Bazley's projection for a perturbed oscillator on the line

(a) A particle on the line has H = −d²/dx² + V with V = V₀ + P, V₀ = x² and P = 2/(x⁴ + 1) (ħ²/2m = 1). E₀ is its lowest energy. Bound E₀ from below using only matrix elements of 1/P.
(b) As in (a), with P = 6/(x⁴ + 1).

Bounds are rounded outwards (lower ones down, upper ones up). Gaps and percentages come from the rounded numbers as printed.

(a) The ground state has no node, so work among even states. By symmetry all formulas are written for x > 0.

With V₀ alone the levels are eₙ = 4n + 1, so E₀ ≥ 1. As P > 0, Cauchy–Schwarz gives P ≥ Σ|φᵢ⟩(M⁻¹)ᵢⱼ⟨φⱼ| over the first few eigenfunctions, with Mᵢⱼ = (φᵢ, φⱼ/P). This leaves all other levels unmoved. Here 1/P = x⁴/2 + 1/2. In units of ‖φ₀‖², integrals are averages over e^(−x²), with ⟨xⁿ⁺²⟩/⟨xⁿ⟩ = (n + 1)/2.

Start with φ₀ = e^(−x²/2):
  M₀₀ = ⟨1/2 + x⁴/2⟩ = 1/2 + 3/8 = 7/8
The lowest level moves to 1 + 8/7 = 15/7, which is under e₁ = 5 and so bounds E₀.

Add φ₁ = (1 − 2x²)e^(−x²/2), of energy 5 and squared norm 2:
  M₀₁ = ⟨1/2 − x² + x⁴/2 − x⁶⟩ = 1/2 − 1/2 + 3/8 − 15/8 = −3/2
  M₁₁ = ⟨1/2 − 2x² + 5x⁴/2 − 2x⁶ + 2x⁸⟩ = 1/2 − 1 + 15/8 − 15/4 + 105/8 = 43/4
On this span the operator is diag(e) + M⁻¹diag(‖φ‖²) = [[573/229, 96/229], [48/229, 1201/229]]. Its characteristic equation 229E² − 1774E + 2985 = 0 has no root below 2.47, which is under e₂ = 9 and so bounds E₀.

Upper bound. Take ψ = (1 + x⁴)φ with φ = e^(−x²), where the prefactor cancels the denominator of P. Averaging over the normalized φ², ⟨xⁿ⁺²⟩/⟨xⁿ⟩ = (n + 1)/4, so ⟨x²⟩ = 1/4, ⟨x⁴⟩ = 3/16, ⟨x⁶⟩ = 15/64, ⟨x⁸⟩ = 105/256 and ⟨x¹⁰⟩ = 945/1024. Then
  norm = ⟨x⁸ + 2x⁴ + 1⟩ = 105/256 + 3/8 + 1 = 457/256
  kinetic = ⟨4x¹⁰ − 16x⁸ + 24x⁶ − 16x⁴ + 4x²⟩ = 945/256 − 105/16 + 45/8 − 3 + 1 = 193/256
  potential = ⟨x¹⁰ + 2x⁶ + 2x⁴ + x² + 2⟩ = 945/1024 + 15/32 + 3/8 + 1/4 + 2 = 4113/1024
and E₀ ≤ (193/256 + 4113/1024)/(457/256) = 4885/1828 < 2.673.

So 2.470 ≤ E₀ ≤ 2.673, a gap of 13% of the shift that P causes (1.54). Numerically (uncertified) E₀ ≈ 2.5405. On the same scale the lower bounds 1.000, 2.142 and 2.470 miss it by 100%, 26% and 4.6%, and the upper by 8.6%.

(b) With V₀ alone the levels are eₙ = 4n + 1, so E₀ ≥ 1. Here 1/P = x⁴/6 + 1/6.

Start with φ₀ = e^(−x²/2):
  M₀₀ = ⟨1/6 + x⁴/6⟩ = 1/6 + 1/8 = 7/24
The lowest level moves to 1 + 24/7 = 31/7, which is under e₁ = 5 and so bounds E₀.

Add φ₁ = (1 − 2x²)e^(−x²/2), of energy 5 and squared norm 2:
  M₀₁ = ⟨1/6 − x²/3 + x⁴/6 − x⁶/3⟩ = 1/6 − 1/6 + 1/8 − 5/8 = −1/2
  M₁₁ = ⟨1/6 − 2x²/3 + 5x⁴/6 − 2x⁶/3 + 2x⁸/3⟩ = 1/6 − 1/3 + 5/8 − 5/4 + 35/8 = 43/12
On this span the operator is diag(e) + M⁻¹diag(‖φ‖²) = [[1261/229, 288/229], [144/229, 1313/229]]. Its characteristic equation 229E² − 2574E + 7049 = 0 has no root below 4.723, which is under e₂ = 9 and so bounds E₀.

Upper bound. Take ψ = (1 + x² + x⁴ + x⁶)φ with φ = e^(−x²), where the prefactor cancels the denominator of P. Averaging over the normalized φ², ⟨xⁿ⁺²⟩/⟨xⁿ⟩ = (n + 1)/4, so ⟨x²⟩ = 1/4, ⟨x⁴⟩ = 3/16, ⟨x⁶⟩ = 15/64, ⟨x⁸⟩ = 105/256, ⟨x¹⁰⟩ = 945/1024, ⟨x¹²⟩ = 10395/4096 and ⟨x¹⁴⟩ = 135135/16384. Then
  norm = ⟨x¹² + 2x¹⁰ + 3x⁸ + 4x⁶ + 3x⁴ + 2x² + 1⟩ = 10395/4096 + 945/512 + 315/256 + 15/16 + 9/16 + 1/2 + 1 = 35283/4096
  kinetic = ⟨4x¹⁴ − 16x¹² + 8x¹⁰ + 16x⁸ + 4x⁶⟩ = 135135/4096 − 10395/256 + 945/128 + 105/16 + 15/16 = 29775/4096
  potential = ⟨x¹⁴ + 2x¹² + 3x¹⁰ + 10x⁸ + 15x⁶ + 14x⁴ + 13x² + 6⟩ = 135135/16384 + 10395/2048 + 2835/1024 + 525/128 + 225/64 + 21/8 + 13/4 + 6 = 583015/16384
and E₀ ≤ (29775/4096 + 583015/16384)/(35283/4096) < 4.975.

So 4.723 ≤ E₀ ≤ 4.975, a gap of 6.6% of the shift that P causes (3.80). Numerically (uncertified) E₀ ≈ 4.8019. On the same scale the lower bounds 1.000, 4.428 and 4.723 miss it by 100%, 9.8% and 2.1%, and the upper by 4.6%.